Order of two Bloch levels at k = (1/2, 1/2, 0) in a body-centred tetragonal lattice with space group I4/m

A particle in the infinite continuum has H = −∇² + V, with

V = −0.6 C₁ + 0.3 C₂
C₁ = cos x cos y
C₂ = cos(2x − y) cos z + cos(x + 2y) cos z

The coordinates are the phases bᵢ·r of the conventional cell's reciprocal basis, so ∇² = ∂x² + ∂y² + 0.75∂z², with energies in units of ħ²b₁²/2m. Reciprocal vectors G = (h, j, l) have integer entries with h + j + l even, and |G|² = h² + j² + 0.75l².

At Bloch vector k = (1/2, 1/2, 0), sector A is even under (x, y, z) → (x, y, −z), and odd under (−x, −y, −z). Sector B is even under (−x, −y, −z) and (x, y, −z). Bound their lowest levels, E_A and E_B, and Δ = E_B − E_A.

Bounds and percentage ranges are rounded outwards (lower limits down, upper ones up). Percentages, and bounds on Δ for this V, come from the printed numbers.

Term by term, V ≥ v = −(0.6×1 + 0.3×2) = −1.2.

Sector A has symmetrized waves of kinetic energy 0.5, 1.25, 2.5, …, of which 14 are needed.

function | kinetic energy t | mean square
f₁ = sin(x/2 + y/2) | 0.5 | 1/2
f₂ = sin(x/2 − y/2) cos z | 1.25 | 1/4
f₃ = sin(3x/2 − y/2) | 2.5 | 1/2
f₄ = sin(x/2 − 3y/2) | 2.5 | 1/2
f₅ = sin(x/2 + 3y/2) cos z | 3.25 | 1/4
f₆ = sin(3x/2 + 3y/2) | 4.5 | 1/2
f₇ = sin(3x/2 − 3y/2) cos z | 5.25 | 1/4
f₈ = sin(5x/2 + y/2) | 6.5 | 1/2
f₉ = sin(5x/2 − y/2) cos z | 7.25 | 1/4
f₁₀ = sin(x/2 − 5y/2) cos z | 7.25 | 1/4
f₁₁ = sin(5x/2 − 3y/2) | 8.5 | 1/2
f₁₂ = sin(5x/2 + 3y/2) cos z | 9.25 | 1/4
f₁₃ = sin(3x/2 + 5y/2) cos z | 9.25 | 1/4
f₁₄ = sin(7x/2 − 3y/2) cos z | 15.25 | 1/4

C₁f₁ = −(1/4) f₁ + (1/4) f₃ − (1/4) f₄ + (1/4) f₆
C₂f₁ = −(1/2) f₅ − (1/2) f₇ + (1/2) f₉ + (1/2) f₁₃
Vf₁ = 0.15 f₁ − 0.15 f₃ + 0.15 f₄ − 0.15 f₅ − 0.15 f₆ − 0.15 f₇ + 0.15 f₉ + 0.15 f₁₃
C₁f₃ = (1/4) f₁ + (1/4) f₄ + (1/4) f₈ + (1/4) f₁₁
C₂f₃ = −(1/2) f₂ + (1/2) f₁₀ + (1/2) f₁₂ + (1/2) f₁₄
Vf₃ = −0.15 f₁ − 0.15 f₂ − 0.15 f₄ − 0.15 f₈ + 0.15 f₁₀ − 0.15 f₁₁ + 0.15 f₁₂ + 0.15 f₁₄

So f₁ has energy θ = 0.5 + 0.15 = 0.65, and squared couplings (after normalization) w₃ = 0.15² = 0.0225, w₄ = 0.15² = 0.0225, w₅ = 0.15²/2 = 0.01125, w₆ = 0.15² = 0.0225, w₇ = 0.15²/2 = 0.01125, w₉ = 0.15²/2 = 0.01125 and w₁₃ = 0.15²/2 = 0.01125. Orthogonal to f₁ and f₃, H ≥ t + v ≥ 1.25 − 1.2 = 0.05. So E = 0.045 is a lower bound if the Schur complement of H − E on f₁ and f₃ is nonnegative. Each other function lowers that by at most the product of its couplings over t + v − E, which leaves 1/2 × [[a, b], [b, c]], with
a = 0.605 − 0.0225/1.255 − 0.01125/2.005 − 0.0225/3.255 − 0.01125/4.005 − 0.01125/6.005 − 0.01125/8.005 ≥ 0.5684
c = 2.455 − 0.01125/0.005 − 0.0225/1.255 − 0.0225/5.255 − 0.01125/6.005 − 0.0225/7.255 − 0.01125/8.005 − 0.01125/14.005 ≥ 0.1756
|b| = |−0.15 + 0.0225/1.255| ≤ 0.1321
As a > 0 and ac ≥ b², E_A ≥ 0.045. From above, f₁ + u f₃ has energy (0.65 − 0.3 u + 2.5 u²)/(1 + u²), and u = 0.081 gives E_A ≤ 0.638.

Sector B starts at t = 0.5, 1.25, 2.5, …, of which 14 are needed.

function | t | mean square
g₁ = cos(x/2 + y/2) | 0.5 | 1/2
g₂ = cos(x/2 − y/2) cos z | 1.25 | 1/4
g₃ = cos(3x/2 − y/2) | 2.5 | 1/2
g₄ = cos(x/2 − 3y/2) | 2.5 | 1/2
g₅ = cos(x/2 + 3y/2) cos z | 3.25 | 1/4
g₆ = cos(3x/2 + 3y/2) | 4.5 | 1/2
g₇ = cos(3x/2 − 3y/2) cos z | 5.25 | 1/4
g₈ = cos(5x/2 + y/2) | 6.5 | 1/2
g₉ = cos(5x/2 − y/2) cos z | 7.25 | 1/4
g₁₀ = cos(x/2 − 5y/2) cos z | 7.25 | 1/4
g₁₁ = cos(5x/2 − 3y/2) | 8.5 | 1/2
g₁₂ = cos(5x/2 + 3y/2) cos z | 9.25 | 1/4
g₁₃ = cos(3x/2 + 5y/2) cos z | 9.25 | 1/4
g₁₄ = cos(7x/2 − 3y/2) cos z | 15.25 | 1/4

C₁g₁ = (1/4) g₁ + (1/4) g₃ + (1/4) g₄ + (1/4) g₆
C₂g₁ = (1/2) g₅ + (1/2) g₇ + (1/2) g₉ + (1/2) g₁₃
Vg₁ = −0.15 g₁ − 0.15 g₃ − 0.15 g₄ + 0.15 g₅ − 0.15 g₆ + 0.15 g₇ + 0.15 g₉ + 0.15 g₁₃
C₁g₃ = (1/4) g₁ + (1/4) g₄ + (1/4) g₈ + (1/4) g₁₁
C₂g₃ = (1/2) g₂ + (1/2) g₁₀ + (1/2) g₁₂ + (1/2) g₁₄
Vg₃ = −0.15 g₁ + 0.15 g₂ − 0.15 g₄ − 0.15 g₈ + 0.15 g₁₀ − 0.15 g₁₁ + 0.15 g₁₂ + 0.15 g₁₄

Here θ = 0.5 − 0.15 = 0.35, and w₃ = 0.15² = 0.0225, w₄ = 0.15² = 0.0225, w₅ = 0.15²/2 = 0.01125, w₆ = 0.15² = 0.0225, w₇ = 0.15²/2 = 0.01125, w₉ = 0.15²/2 = 0.01125 and w₁₃ = 0.15²/2 = 0.01125. Keeping g₁ and g₃, with E = 0.045 below 1.25 − 1.2:
a = 0.305 − 0.0225/1.255 − 0.01125/2.005 − 0.0225/3.255 − 0.01125/4.005 − 0.01125/6.005 − 0.01125/8.005 ≥ 0.2684
c = 2.455 − 0.01125/0.005 − 0.0225/1.255 − 0.0225/5.255 − 0.01125/6.005 − 0.0225/7.255 − 0.01125/8.005 − 0.01125/14.005 ≥ 0.1756
|b| = |−0.15 − 0.0225/1.255| ≤ 0.168
As a > 0 and ac ≥ b², E_B ≥ 0.045. From above, g₁ + u g₃ has energy (0.35 − 0.3 u + 2.5 u²)/(1 + u²), and u = 0.069 gives E_B ≤ 0.340.

So far −0.593 ≤ Δ ≤ 0.295, which leaves the order open. Now let P project on a sector's n functions of least kinetic energy, listed above or not. Ritz's upper bound ignores the rest. Schur's lower bound keeps the couplings to them, but lowers V to −1.2 among them. Aronszajn's lowers W = V + 1.2 ≥ 0 to WP(PWP)⁻¹PW, and also bounds the second level, which Temple's inequality needs.

sector | n | Ritz (upper) | Schur | Aronszajn | Temple | (upper − best lower)/splitting | time
A | 1 | 0.65 | 0.04 | 0.04 | no bound | 203% | 3 ms
A | 4 | 0.628 | 0.604 | 0.605 | 0.529 | 7.7% | 4 ms
A | 9 | 0.6154 | 0.6119 | 0.6120 | 0.5864 | 1.1% | 7 ms
A | 23 | 0.612562 | 0.612516 | 0.612517 | 0.611837 | 0.015% | 9 ms
A | 51 | 0.6125237 | 0.6125209 | 0.6125209 | 0.6124585 | 0.00093% | 12 ms
B | 1 | 0.35 | 0.04 | 0.04 | no bound | 103% | 5 ms
B | 4 | 0.328 | 0.306 | 0.307 | 0.230 | 7.0% | 4 ms
B | 9 | 0.3157 | 0.3115 | 0.3116 | 0.2793 | 1.4% | 4 ms
B | 23 | 0.312201 | 0.312149 | 0.312150 | 0.311373 | 0.017% | 6 ms
B | 51 | 0.3121566 | 0.3121536 | 0.3121536 | 0.3120838 | 0.0010% | 13 ms

Hence −0.3003701 ≤ Δ ≤ −0.3003643, and B is lower. Among all the levels at this k (uncertified), E_A is band 2 and E_B is band 1.

First-order perturbation theory gives Δ = −0.3. Second order gives 0.65 − 0.045/2 − 0.01125/2.75 − 0.0225/4 − 0.01125/4.75 − 0.01125/6.75 − 0.01125/8.75 ≈ 0.612463 for A, which is provably too low, by 0.019% to 0.021% of |Δ|. For B it gives 0.35 − 0.045/2 − 0.01125/2.75 − 0.0225/4 − 0.01125/4.75 − 0.01125/6.75 − 0.01125/8.75 ≈ 0.312463, which is provably too high, by about 0.10% of |Δ|.

By Hellmann–Feynman, ⟨C⟩ is a level's slope in that term's amplitude. The means in the converged states are uncertified, and the last column is proved.

term | mean in f₁ | in state A | in g₁ | in state B | Δ without the term
C₁ | −1/4 | −0.16 | 1/4 | 0.34 | [−0.000001, 0.000001]
C₂ | 0 | −0.06 | 0 | −0.07 | [−0.300, −0.299]